Certified bond orders and spin densities of a C₁₀H₁₀ non-Kekulé diradical with one square in the extended Hubbard model

The molecule is C₁₀H₁₀, with the SMILES [CH2]C([CH2])=CC1=CC(C=C)=C1. Its 10 carbons, numbered in that order, have one π orbital each, and the 10 bonds are 1–2–3, 4–5–6–7–8–9, 2–4, 5–10 and 7–10. The Hamiltonian is H = −t Σ hᵢⱼ + U Σ nᵢ↑nᵢ↓ + V Σ (nᵢ − 1)(nⱼ − 1), where hᵢⱼ = Σσ (c†ᵢσ cⱼσ + h.c.) hops along a bond. Here t = 1, U = 3 and V = 0.5 on the bonds, so energies are in units of t.

Consider the lowest state of this finite lattice model with 10 π electrons and total spin S = Sᶻ = 1, or the equal mixture if there are several. We bound its expectation values of 12 local operators X, such as h₈₉, Sᶻ₁, n₁↑n₁↓ and S₈·S₉. A bond's order is ⟨hᵢⱼ⟩/2.

Bounds are rounded outwards (lower ones down, upper ones up, after a tiny safety margin that can shift even round values). Ratios and percentages come from the printed numbers.

The Hückel levels are ±2.309, ±1.759, ±1.183, ±0.416 and 0 (twice), so 10 free electrons leave an open shell, with two in the two orbitals at 0. A Lanczos vector of spin 1 over 44,100 determinants shows that the lowest triplet has ⟨H⟩ ≤ −6.8231, against −6.1975 for the best determinant found, a correlation energy of 0.6256. So that triplet's ⟨X⟩ lies between the least and greatest values over all moments that obey its ceiling on ⟨H⟩, make ⟨A†B⟩ a positive semidefinite matrix, and have ⟨A†Z⟩ = 0 for Z = Σnᵢ − 10 and the total Sᶻ − 1 and S⁺. They are also invariant under particle–hole conjugation and the four permutations of the atoms that preserve H. A and B run over 1, cᵢσ, nᵢ, nᵢ↑nᵢ↓, cᵢ↑cᵢ↓ and the spins Sᵢ and the families below, together with adjoints, spin-rotated images and i ↔ j.

level | added | moments | ⟨H⟩ ≥ | room under the ceiling | room/correlation energy | seconds for all X
1 | nᵢ↓cᵢ↑ on the 10 atoms | 342 | −8.0718 | 1.2487 | 200% | 6.6
2 | Sᶻᵢcⱼ↑ + S⁻ᵢcⱼ↓ on the 10 bonds | 628 | −7.7526 | 0.9295 | 149% | 17
3 | nᵢcⱼ↑ on the 10 bonds; c†ⱼ↓cᵢ↑cᵢ↓ on the 10 bonds | 1563 | −7.0108 | 0.1877 | 30% | 120
4 | stationarity conditions, ⟨[H, A†B]⟩ = 0, true of any eigenstate, for A and B of the form cᵢ↑ or nᵢ↓cᵢ↑ | 1631 | −6.9968 | 0.1737 | 28% | 150

Each end of each interval on ⟨X⟩ has its own verified certificate.

X | free electrons | level 1 | level 2 | level 3 | level 4 | symmetry-averaged trial state
h₁₂ | 1.277 | [0.05, 1.42] | [0.22, 1.42] | [0.727, 1.320] | [0.868, 1.216] | 1.122
h₂₄ | 0.846 | [−0.59, 1.92] | [−0.38, 1.86] | [0.306, 1.403] | [0.464, 1.216] | 0.781
h₄₅ | 1.507 | [−0.51, 1.99] | [−0.15, 1.97] | [0.595, 1.675] | [0.706, 1.531] | 1.311
h₅₆ | 0.803 | [−0.12, 1.40] | [−0.01, 1.36] | [0.431, 1.097] | [0.542, 1.009] | 0.734
h₈₉ | 1.765 | [−0.39, 2.01] | [0.01, 2.01] | [0.826, 1.872] | [1.023, 1.672] | 1.533
h₈₉ − h₅₆ | 0.962 | [−1.44, 1.92] | [−1.01, 1.83] | [−0.081, 1.271] | [0.142, 1.059] | 0.799
Sᶻ₁ | 0.250 | [−0.31, 0.50] | [−0.30, 0.50] | [0.006, 0.431] | [0.035, 0.383] | 0.316
Sᶻ₇ | 0.000 | [−0.31, 0.48] | [−0.30, 0.45] | [−0.266, 0.255] | [−0.243, 0.194] | −0.105
n₁↑n₁↓ | 0.187 | [0.00, 0.31] | [0.00, 0.28] | [0.032, 0.143] | [0.060, 0.114] | 0.084
n₂↑n₂↓ | 0.250 | [0.01, 0.44] | [0.03, 0.41] | [0.090, 0.252] | [0.147, 0.202] | 0.168
S₂·S₄ | −0.067 | [−0.72, 0.72] | [−0.61, 0.20] | [−0.424, 0.068] | [−0.350, 0.041] | −0.127
S₈·S₉ | −0.292 | [−0.75, 0.75] | [−0.73, 0.22] | [−0.623, −0.186] | [−0.535, −0.240] | −0.471

Level 3 proves that the interaction lowers ⟨n₁↑n₁↓⟩. Level 4 proves that bond 8–9 has a higher order than 5–6. No level proves that the interaction lowers ⟨S₈·S₉⟩ or that the spin density on atom 7 is negative, as in the trial state. Subtracting level 4's intervals of h₈₉ and h₅₆ would give [0.014, 1.130], 1.22 times as wide as bounding the difference itself. Stationarity narrows the intervals by 16% for Sᶻ₇ up to 66% for n₂↑n₂↓.

A worse trial state raises the ceiling. At level 3 the interval for h₅₆ then grows like this:

ceiling raised by | room | interval | width/√room
0 | 0.1877 | [0.431, 1.097] | 1.5
0.2 | 0.3877 | [0.264, 1.202] | 1.5
0.6 | 0.7877 | [0.026, 1.316] | 1.5
3 | 3.1877 | [−0.797, 1.415] | 1.2

From the first row to the third, the width goes as the room to the power 0.46, near the ½ expected if the least energy at fixed ⟨X⟩ is quadratic in ⟨X⟩.